Choosing moments to bound the energy of a C₁₈H₁₀ hydrocarbon with two squares and three hexagons in the extended Hubbard model

The molecule is C₁₈H₁₀, with the SMILES C1=CC=C2C=C3C=C4C5=C(C=C5)C4=CC3=CC2=C1. Its 18 carbons, numbered in that order, have one π orbital each, and the 22 bonds are 1–2–…–12, 13–14–15–16–17–18, 1–18, 4–17, 6–15, 8–13, 9–12 and 10–13. The Hamiltonian is H = −t Σ hᵢⱼ + U Σ nᵢ↑nᵢ↓ + V Σ (nᵢ − 1)(nⱼ − 1), where hᵢⱼ = Σσ (c†ᵢσ cⱼσ + h.c.) hops along a bond. Here t = 1, U = 3 and V = 1 on the bonds, so energies are in units of t.

E₀ is the lowest energy of this finite lattice model with 18 π electrons. Which of 11 families of constraints raise a lower bound on it most cheaply?

Bounds are rounded outwards (lower ones down, upper ones up), and in the table of candidates, shares between 1.5% and 2% are rounded down. Unless stated otherwise, gaps and percentages come from the printed numbers.

The Hückel levels are ±2.614, ±2.329, ±1.870, ±1.433, ±1.318, ±1.070, ±1, ±0.550 and ±0.079, so 18 free electrons close a shell below a gap of 0.158, at a total of −24.53. With the interaction, the best determinant found, which breaks spin symmetry with |n↑ − n↓| up to 0.58, gives E₀ ≤ −15.238, and a matrix-product state of bond dimension 200 gives E₀ ≤ −16.547. Their difference, 1.309, serves as the correlation energy.

A ground state makes the matrix ⟨A†B⟩ positive semidefinite for A, B in any list of operators, and has ⟨A†(Σnᵢ − 18)⟩ = 0, so the least ⟨H⟩ under these conditions is a lower bound. The first list has 1, cᵢσ, nᵢ, nᵢ↑nᵢ↓, cᵢ↑cᵢ↓, the spins Sᵢ and their adjoints. Averaging over spin rotations, particle–hole conjugation and the twofold symmetry of H leaves 378 unknown moments, and the bound is −24.527, which up to rounding is no better than dropping the interaction. No state has the optimal moments found. They make atom 9 empty, single and double with probabilities p₀ = 0.000, p₁ = 1.000 and p₂ = 0.000, for which Cauchy–Schwarz limits √(⟨h₈₉⟩² + ⟨h₉,₁₀⟩² + ⟨h₉,₁₂⟩²) to √(8p₁)(√p₀ + √p₂) = 0.00, yet they have √(1.118² + 0.041² + 1.619²) = 1.97.

At atom 4 the equations of motion are
  [c₄↑, H] = −c₃↑ − c₅↑ − c₁₇↑ + 3n₄↓c₄↑ + φc₄↑,
  [n₄↓c₄↑, H] = 3n₄↓c₄↑ + φn₄↓c₄↑ − (n₄↓c₃↑ − S⁻₄c₃↓ + c†₃↓c₄↑c₄↓) − (n₄↓c₅↑ − S⁻₄c₅↓ + c†₅↓c₄↑c₄↓) − (n₄↓c₁₇↑ − S⁻₄c₁₇↓ + c†₁₇↓c₄↑c₄↓),
where φ = (n₃ − 1) + (n₅ − 1) + (n₁₇ − 1) is the potential of the other atoms.
They suggest some of these 11 candidates, each taken together with adjoints, spin-rotated images and i ↔ j:
- Hubbard operators: nᵢ↓cᵢ↑ on the 18 atoms
- bond hops: c†ᵢσ cⱼσ′ on the 22 bonds
- bond pairs: cᵢσ cⱼσ′ on the 22 bonds
- spin-dressed electrons: Sᶻᵢcⱼ↑ + S⁻ᵢcⱼ↓ on the 22 bonds
- pair-dressed holes: c†ⱼ↓cᵢ↑cᵢ↓ on the 22 bonds
- exchange operators: Sᵢ·Sⱼ on the 22 bonds
- spin-dressed Hubbard operators: Sᶻᵢ(nⱼ↓ − ½)cⱼ↑ + S⁻ᵢ(nⱼ↑ − ½)cⱼ↓ on the 22 bonds
- distant spin dressings: Sᶻᵢcₖ↑ + S⁻ᵢcₖ↓ on the 30 pairs i, k two bonds apart
- distant charge dressings: nᵢcₖ↑ on the 30 pairs i, k two bonds apart
- two-site density matrices: ρ ⪰ 0 on the 22 bonds
- three-site density matrices: ρ ⪰ 0 on the 34 connected triples

Each round tries every candidate left. The table gives the share of the remaining gap that it closes, and in brackets the moments that it adds. Of those that close at least 2% and a third of the round's largest share, the best per added moment is kept. A row ends when its family is kept, and too large means over 3500 moments. Nothing tried in round 5 reaches 2%, so we stop there. Figures for sets whose bounds aren't printed use unrounded values.

candidate | round 1 | round 2 | round 3 | round 4 | round 5
Hubbard operators | 26% (117)
bond hops | 66% (663) | 59% (663)
bond pairs | 12% (254) | 0% (254) | 5% (212) | 0.5% (212) | <0.1% (212)
spin-dressed electrons | 0% (412) | 1.8% (574) | 10% (557) | 18% (1142) | too large
pair-dressed holes | 12% (381) | 0.2% (557) | 5% (523) | 8% (1108) | too large
exchange operators | 0% (303) | 0% (303) | 0% (549) | 0% (549) | 1% (464)
spin-dressed Hubbard operators | 0% (446) | 0.2% (574) | 1% (574) | 1% (1125) | too large
distant spin dressings | 0% (667) | 2% (907) | 6% (907) | too large | too large
distant charge dressings | 0% (667) | 59% (907) | 34% (907)
two-site density matrices | 9% (14) | 4% (0) | 1% (0) | 0.2% (0) | 0% (0)
three-site density matrices | 48% (622) | 42% (578) | 15% (493) | 11% (459)

round | added | moments | largest block | seconds for the kept set | E₀ ≥ | gap/correlation energy
1 | Hubbard operators | 495 | 18 | 0.2 | −22.428 | 449%
2 | bond hops | 1158 | 24 | 1.5 | −18.936 | 183%
3 | distant charge dressings | 2065 | 48 | 6.5 | −18.119 | 120%
4 | three-site density matrices | 2524 | 48 | 8.9 | −17.942 | 107%

The distant charge dressings work together with the Hubbard operators: they raise the bound by under 0.001 in round 1, but by 3.454 in round 2. Once the bond hops are in, the gain from distant charge dressings falls from 3.454 to 0.817. Leaving one family out of the final set multiplies its gap by 1.67 (Hubbard operators), 1.60 (bond hops), 1.45 (distant charge dressings) and 1.13 (three-site density matrices).

Here are some uncertified moments of the optima found, beside the symmetry-averaged trial state's. Some spin correlations are left out.

moment | round 1 | round 2 | round 4 | trial state
⟨n₁↑n₁↓⟩ | 0.195 | 0.163 | 0.154 | 0.182
⟨n₃↑n₃↓⟩ | 0.193 | 0.162 | 0.157 | 0.178
⟨n₄↑n₄↓⟩ | 0.235 | 0.196 | 0.187 | 0.204
⟨n₅↑n₅↓⟩ | 0.187 | 0.161 | 0.145 | 0.175
⟨n₆↑n₆↓⟩ | 0.233 | 0.199 | 0.183 | 0.203
⟨n₇↑n₇↓⟩ | 0.177 | 0.164 | 0.141 | 0.170
⟨n₈↑n₈↓⟩ | 0.232 | 0.206 | 0.186 | 0.195
⟨h₁₂⟩ | 1.182 | 1.152 | 1.095 | 1.060
⟨h₁,₁₈⟩ | 1.409 | 1.314 | 1.312 | 1.414
⟨h₃₄⟩ | 1.086 | 1.085 | 1.048 | 0.974
⟨h₄₅⟩ | 1.178 | 1.142 | 1.090 | 1.141
⟨h₄,₁₇⟩ | 0.971 | 1.002 | 0.992 | 0.965
⟨h₅₆⟩ | 1.187 | 1.147 | 1.130 | 1.127
⟨h₆₇⟩ | 1.126 | 1.087 | 1.049 | 1.029
⟨S₁·S₂⟩ | – | – | −0.267 | −0.179
⟨S₁·S₁₈⟩ | – | – | −0.340 | −0.312
⟨S₃·S₄⟩ | – | – | −0.237 | −0.146
⟨S₄·S₅⟩ | – | – | −0.271 | −0.202
⟨S₄·S₁₇⟩ | – | – | −0.198 | −0.136
⟨S₅·S₆⟩ | – | – | −0.282 | −0.198

With the multipliers checked in interval arithmetic, the families kept give −17.942 ≤ E₀ ≤ −16.547. For other values of V, here is the bracket with the first list and Hubbard operators, and the share of it that one more family closes.

V | 0 | 0.375 | 0.75 | 1.5 | 3
E₀ ≤ | −14.025 | −14.842 | −15.793 | −19.031 | −43.876
E₀ ≥ | −15.612 | −17.725 | −20.331 | −28.018 | −52.170
bond hops | 0% | 37% | 53% | 63% | 74%
bond pairs | 0% | 0% | 0% | 0% | 0%
spin-dressed electrons | 53% | 20% | 6% | 0.5% | 4%
pair-dressed holes | 5% | 2% | 1% | 0.3% | 3%
exchange operators | 0% | 0% | 0% | 0% | 0%
spin-dressed Hubbard operators | 19% | 6% | 1% | 0.2% | 3%
distant spin dressings | 32% | 14% | 5% | 2% | 3%
distant charge dressings | 6% | 38% | 52% | 67% | 83%
two-site density matrices | 0% | 4% | 5% | 3% | 2%
three-site density matrices | 11% | 38% | 44% | 41% | 66%